A moment hierarchy for spins 1/2 on a polyhedron of 12 quadrilaterals and 6 hexagons

All 26 sites have spin s = 1/2. H = Σ J Sᵢ·Sⱼ over 42 bonds:
J = 1 on the path 1–2–…–26, 1–4, 1–6, 2–7, 3–12, 5–10, 8–13, 9–16, 9–18, 11–14, 11–18, 13–16, 14–19, 15–22, 17–24, 20–25, 21–26, 23–26
It has 6.7×10⁷ states and 12 site symmetries. Enclose its ground-state energy E₀.

Bounds are rounded outwards (lower ones down, upper ones up). Gaps and percentages come from the printed bounds.

Luttinger–Tisza. As a matrix, J + diag(μ) ⪰ 0 for μ = 3 on {1…8,10,12,15,17,19…26} and 4 on {9,11,13,14,16,18}. Then H + ½Σ μSᵢ² is a sum of squares, and E₀ ≥ −½Σ μ s(s+1) = −½(20×3×0.75 + 6×4×0.75) ≥ −31.500. With s² instead, unentangled states have ⟨H⟩ ≥ −10.500.

Or split H into solvable pieces and their symmetry images, and add up the minima. S(A) sums the spins on the sites A:
  0.5 S₉·S(8,10,16,18) ≥ −0.5×(1/2)×(2 + 1) = −0.75 [6 images]
  0.5 S₁·S(2,4,6) ≥ −0.5×(1/2)×(3/2 + 1) = −0.625; likewise S₂₆·S(21,23,25)
  0.5 S₂·S(1,3,7) ≥ −0.5×(1/2)×(3/2 + 1) = −0.625 [6 images]
  0.5 S₃·S(2,4,12) ≥ −0.5×(1/2)×(3/2 + 1) = −0.625 [6 images]
  0.5 S₈·S(7,9,13) ≥ −0.5×(1/2)×(3/2 + 1) = −0.625 [6 images]
Pairs in several pieces get their full J: 2×0.5 = 1 on 1–2, 2–3, 3–12, 8–9, 9–16 (and pairs equivalent by symmetry). So E₀ ≥ −6×0.75 − 2×0.625 − 6×0.625 − 6×0.625 − 6×0.625 = −17. Luttinger–Tisza's optimum would make 0.5 S₉·S(8,10,16,18) ≈ −1.50, below its minimum.

Singlets on 1–6, 2–7, 3–12, 4–5, 8–13, 9–18, 10–11, 14–19, 15–16, 17–24, 20–25, 21–26, 22–23 give E₀ ≤ −13×0.75 = −9.75.

Matrix-product states of spin 0 keeping 10, 30 and 100 multiplets (2 s) certify E₀ ≤ −15.420, −15.430 and −15.430. From below, minimize ⟨H⟩ over moments that obey ⟨O†O⟩ ≥ 0 for O in a growing span of operators, and two commutator conditions that any ground state meets. Quadratics are Sᵢ·Sⱼ, Sᵢ×Sⱼ and the symmetric traceless tensors SᵢᵃSⱼᵇ. Gaps are relative to the best trial energy, −15.430:
  the identity and the 26 spins, which is Luttinger–Tisza with the best μ (45 moments, <0.1 s): E₀ ≥ −31.500, gap 104%
  + quadratics on the 42 bonds (265 moments, 0.2 s): E₀ ≥ −16.153, gap 4.7%
  + quadratics on 114 pairs within distance 2 (1366 moments, 4 s): E₀ ≥ −15.960, gap 3.4%
  + ⟨[H, Sᵢ·Sⱼ×Sₖ]⟩ = 0 on connected sites (1366 moments, 4 s): E₀ ≥ −15.955, gap 3.4%
  + ⟨[O†, [H, O]]⟩ ≥ 0 on bonds (1366 moments, 4 s): E₀ ≥ −15.866, gap 2.8%
So −0.6103 ≤ E₀/26 ≤ −0.5934. Entanglement gains at least −10.5 + 15.43 = 4.93, and the enclosure's width, 0.436, is 8.8% of that.

The quadratics gain 15.54 in reaching −15.960. That bound falls to −15.966 (under 1% of the gain lost) without Sᵢ·Sⱼ, falls to −16.285 (2% of the gain lost) without Sᵢ×Sⱼ and falls to −15.965 (under 1% of the gain lost) without the tensors.

Uncertified mean ⟨Sᵢ·Sⱼ⟩ in the last relaxation (trial state in brackets), for 72 of the 325 pairs:
  distance 1: −0.404 (−0.396) on 6 pairs like 1–2, −0.392 (−0.385) on 12 pairs like 2–3, −0.380 (−0.361) on 6 pairs like 3–12, −0.375 (−0.363) on 12 pairs like 8–9, −0.327 (−0.319) on 6 pairs like 9–16
  distance 2: 0.218 (0.216) on 6 pairs like 1–3, 0.224 (0.220) on 6 pairs like 2–4
  distance 3: −0.176 (−0.160) on 6 pairs like 1–8
  distance 4: 0.155 (0.125) on 6 pairs like 1–9
  distance 5: −0.133 (−0.104) on 6 pairs like 1–14
The pieces' gap of 10% arises as the trial state's unrounded correlations give 0.5 S₉·S(8,10,16,18) ≈ −0.68 against −0.75, 0.5 S₁·S(2,4,6) ≈ −0.59 against −0.625, 0.5 S₂·S(1,3,7) ≈ −0.58 against −0.625, 0.5 S₃·S(2,4,12) ≈ −0.57 against −0.625 and 0.5 S₈·S(7,9,13) ≈ −0.54 against −0.625.

With ⟨H⟩ at most the trial energy, quadratics and commutators certify that in any ground state ⟨Sᵢ·Sⱼ⟩, averaged over the 6 pairs like 9–16, is in [−0.396, −0.202], out of [−0.75, 0.25]. Likewise S(S+1) ≤ 5.6, so the total spin is at most 1. As no loop is frustrated, Lieb–Mattis does better, and gives exactly 0.